Classical spins with Kitaev and single-ion terms on the checkerboard lattice, with J₁, K₁, J₂, J₃ and A

The infinite checkerboard lattice consists of the integer points (x, y) with x + y odd, with metric R² = x² + y². Only symmetries that also keep the grid of points with x and y both even count. Each site has a classical unit vector S in three dimensions, and each pair of class 1 has the energy J₁ S·S′ + K₁ S_γS′_γ, each pair of class 2 has the energy J₂ S·S′ and each pair of class 3 has the energy J₃ S·S′. For the separation (x, y) from S to S′, n is the shortest integer vector along (x, y, 0), and γ is the axis on which n vanishes. Each site adds A S_z².

class | R² | example | pairs per site
1 | 2 | (1,0) to (0,1) | 2
2 | 4 | (−1,0) to (1,0) | 1
3 | 8 | (−1,0) to (1,2) | 2

Bound the ground-state energy per site, E₀, for (J₁, K₁, J₂, J₃, A) = (1, 2, 1, 1, −1), (−2, 2, 3, −1, 1), (−5, 3, −1, 1, −3) and (−6, 2, 3, 1, −1).

Decimal bounds are rounded outwards (lower ones down, upper ones up). Gaps come from the printed bounds.

The Luttinger–Tisza method relaxes |S| = 1 on every site to ⟨|S|²⟩ = 1 on average. The energy is then a quadratic form in Fourier modes, so E₀ ≥ min λ(k), where λ is the lowest eigenvalue of Λ = ½ Σ M e^(ik·r), summed over the separations r from one sublattice to another, with M the matrix of a bond S·MS′ (and twice the single-ion matrix at r = 0). Here k·r = ux + vy, and the sublattices are those of (0,1) and (1,0). The nonzero upper entries are
Λ(1x,1x) = Λ(1y,1y) = J₂ cos 2v + 2J₃ cos 2u cos 2v
Λ(1x,2x) = Λ(1y,2y) = 2J₁ cos u cos v
Λ(1z,1z) = J₂ cos 2v + 2J₃ cos 2u cos 2v + A
Λ(1z,2z) = 2J₁ cos u cos v + 2K₁ cos u cos v
Λ(2x,2x) = Λ(2y,2y) = J₂ cos 2u + 2J₃ cos 2u cos 2v
Λ(2z,2z) = J₂ cos 2u + 2J₃ cos 2u cos 2v + A

Symmetric points of the zone, with some exact eigenvalues, are:
k₁ = (0°, 0°): J₂ + 2J₃ + A − 2J₁ − 2K₁, J₂ + 2J₃ − 2J₁ (×2), 2J₁ + J₂ + 2J₃ (×2), 2J₁ + 2K₁ + J₂ + 2J₃ + A
k₂ = (90°, 0°): −J₂ − 2J₃ (×2), A − J₂ − 2J₃, J₂ − 2J₃ (×2), J₂ − 2J₃ + A
k₃ = (90°, 90°): 2J₃ − J₂ (×4), 2J₃ + A − J₂ (×2)

For (1, 2, 1, 1, −1), the largest singular value of M is 3 in class 1, 1 in class 2 and 1 in class 3, and the single-ion term is at least −1, so term by term E₀ ≥ −2·3 − 1 − 2·1 − 1 = −10.
In floating point, λ = −4, −4, 0 at the symmetric points. The least found is −4.8616, at k = (55.5°, 0°). A grid of N steps along each reciprocal period misses at most B(2π/N)²/8, where B sums bounds on Λ's second derivatives in those phases. With B = 9, the grids N = 8, 64, 8192 (refined only where needed, in interval arithmetic) have the least λ = −4.7720, −4.8611, −4.86156, and so prove E₀ ≥ −5.47, −4.872, −4.8616, in 0.1 s. The eigenvector there would need |S|² = (0.80, 1.20) on the sublattices.
Collinear spins with periods (2,0), (0,2), pointing along [0,0,1] at (1,0); [0,0,−1] at (0,1), have energies per site, coupling by coupling, of (−2, −4, 1, 2, −1) and E = −4. So −4.8616 ≤ E₀ ≤ −4. Relative to the size of the upper bound, the gaps were 150% (terms) and 22% (Luttinger–Tisza).

For (−2, 2, 3, −1, 1), the largest singular value of M is 2 in class 1, 3 in class 2 and 1 in class 3, and the single-ion term is at least 0, so term by term E₀ ≥ −2·2 − 3 − 2·1 = −9.
Here λ = −3, −1, −5 at the symmetric points. The least found is −5, at k₃. With B = 12, the grids N = 8, 64, 8192 each have the least λ = −5, and so prove E₀ ≥ −5.93, −5.015, −5.0001.
Coplanar spins with periods (2,2), (2,−2), pointing along [0,1,0] at (1,0); [1,0,0] at (0,1); [0,−1,0] at (3,0); [−1,0,0] at (2,1), have energies (0, 0, −3, −2, 0) and E = −5. So −5.0001 ≤ E₀ ≤ −5. The gaps were 80% (terms) and 0.0020% (Luttinger–Tisza, all from the grid and rounding).

For (−5, 3, −1, 1, −3), the largest singular value of M is 5 in class 1, 1 in class 2 and 1 in class 3, and the single-ion term is at least −3, so term by term E₀ ≥ −2·5 − 1 − 2·1 − 3 = −16.
Here λ = −9, −6, 0 at the symmetric points. The least found is −9, at k₁. With B = 11, the grids N = 8, 64, 8192 each have the least λ = −9, and so prove E₀ ≥ −9.85, −9.014, −9.0001.
Parallel spins along (−1,0,0) have energies (−10, 0, −1, 2, 0) and E = −9. So −9.0001 ≤ E₀ ≤ −9. The gaps were 78% (terms) and 0.0011% (Luttinger–Tisza, all from the grid and rounding).

For (−6, 2, 3, 1, −1), the largest singular value of M is 6 in class 1, 3 in class 2 and 1 in class 3, and the single-ion term is at least −1, so term by term E₀ ≥ −2·6 − 3 − 2·1 − 1 = −18.
Here λ = −7, −6, −2 at the symmetric points. The least found is −7.1822, at k = (35.2°, 0°). With B = 16, the grids N = 8, 64, 8192 have the least λ = −7.1213, −7.1811, −7.182195, and so prove E₀ ≥ −8.4, −7.201, −7.1822, in 0.2 s.
Coplanar spins at azimuth k·r + φ on the site at r (one φ for each sublattice), with k = (−31°, 0°), φ = (0°, 0°), all at polar angle 90° (as whenever none is given), turning right-handedly about (0,0,1) and averaged over a common phase, have energies (−10.28601, 0, 2.20421, 0.93894, 0) and E ≤ −7.1428. So −7.1822 ≤ E₀ ≤ −7.1428. The gaps were 152% (terms) and 0.55% (Luttinger–Tisza).